A sum of squares for an Ising–XXZ model on a triangle

Each site has a spin ½ with Pauli matrices X, Y, Z, and a string is a product of these. Enclose the lowest eigenvalue E₀ of
  (a) H = 4Z₁Z₂ + 3Z₁Z₃ + 4Z₂Z₃ + 2X₂X₃ + 2Y₂Y₃
  (b) H = −Z₁Z₂ − Z₁Z₃ − Z₂Z₃ + 2X₁X₂ + 2Y₁Y₂

(a) Giving each term its own lowest eigenvalue, E₀ ≥ −15. The aim is to write the energy as a constant plus squares A†A, whose means cannot be negative. In A†A, two strings with real coefficients leave a cross term only if they commute, and a relative factor i reverses that. Take
  A₁ = 4X₃ − 7iZ₁Y₂ − 4iY₂Z₃ − 8iZ₁Y₃ − 10iZ₂Y₃
    A₁†A₁ = 245 + 80Y₂Y₃ + 120Z₁Z₃ + 80Z₂Z₃ + 80X₂X₃ + 160Z₁Z₂
Let W = A₁†A₁, and compare it with the energy term by term:
operator | coefficient in W | in 40H
Z₁Z₂ | 160 | 160
Z₁Z₃ | 120 | 120
Z₂Z₃ | 80 | 160
X₂X₃ | 80 | 80
Y₂Y₃ | 80 | 80
1 | 245 | 0
So 40H = W − 245 + 80Z₂Z₃. As ⟨W⟩ ≥ 0 and no string's mean exceeds 1 in size, E₀ ≥ (−245 − 80)/40 = −65/8 = −8.125.

For an upper bound, take these blocks side by side (unnormalized, with Z = 1 on ↑):
  |↑⟩ on site 1, with ⟨Z₁⟩ = 1
  3|↑↓⟩ − 4|↓↑⟩ on sites 2 and 3, with ⟨Z₂⟩ = −7/25, ⟨Z₃⟩ = 7/25, ⟨X₂X₃⟩ = ⟨Y₂Y₃⟩ = −24/25, ⟨Z₂Z₃⟩ = −1
A term's mean is the product of its parts' means in the blocks. This gives ⟨H⟩ = 4·(−7/25) + 3·(7/25) + 4·(−1) + 2·(−24/25) + 2·(−24/25) = −8.12.

Hence −8.125 ≤ E₀ ≤ −8.12, a gap of 0.062% of the trial energy's depth below the spectrum's mean (at 0). Numerically (uncertified) E₀ ≈ −8.12311, so the upper bound has 62% of the slack.

(b) Term by term, E₀ ≥ −7. H is unchanged by the site permutation (1 2). Average the ground state over the group that this generates, and write ≃ between operators that then have equal means. Then H ≃ −Z₁Z₂ − 2Z₁Z₃ + 2X₁X₂ + 2Y₁Y₂. Take
  A₁ = X₁ + X₂ + iY₁Z₃ + iY₂Z₃
    A₁†A₁ = 4 + 2X₁X₂ − 2Z₁Z₃ − 2Z₂Z₃ + 2Y₁Y₂ ≃ 4 + 2X₁X₂ − 4Z₁Z₃ + 2Y₁Y₂
  A₂ = X₁ + X₂ + iY₁Z₂ + iZ₁Y₂
    A₂†A₂ = 4 + 4X₁X₂ − 4Z₁Z₂ + 4Y₁Y₂
Let W = 2A₁†A₁ + A₂†A₂:
operator | in W | in 4H
Z₁Z₂ | −4 | −4
Z₁Z₃ | 2·(−4) = −8 | −8
X₁X₂ | 2·2 + 4 = 8 | 8
Y₁Y₂ | 2·2 + 4 = 8 | 8
1 | 2·4 + 4 = 12 | 0
So 4H ≃ W − 12. As ⟨W⟩ ≥ 0, E₀ ≥ −3.

For an upper bound, take the state:
  |↑↑↑⟩ on sites 1, 2 and 3, with ⟨X₁X₂⟩ = ⟨Y₁Y₂⟩ = 0, ⟨Z₁Z₂⟩ = ⟨Z₁Z₃⟩ = ⟨Z₂Z₃⟩ = 1
This gives ⟨H⟩ = −1 − 1 − 1 = −3. The bounds meet, so E₀ = −3.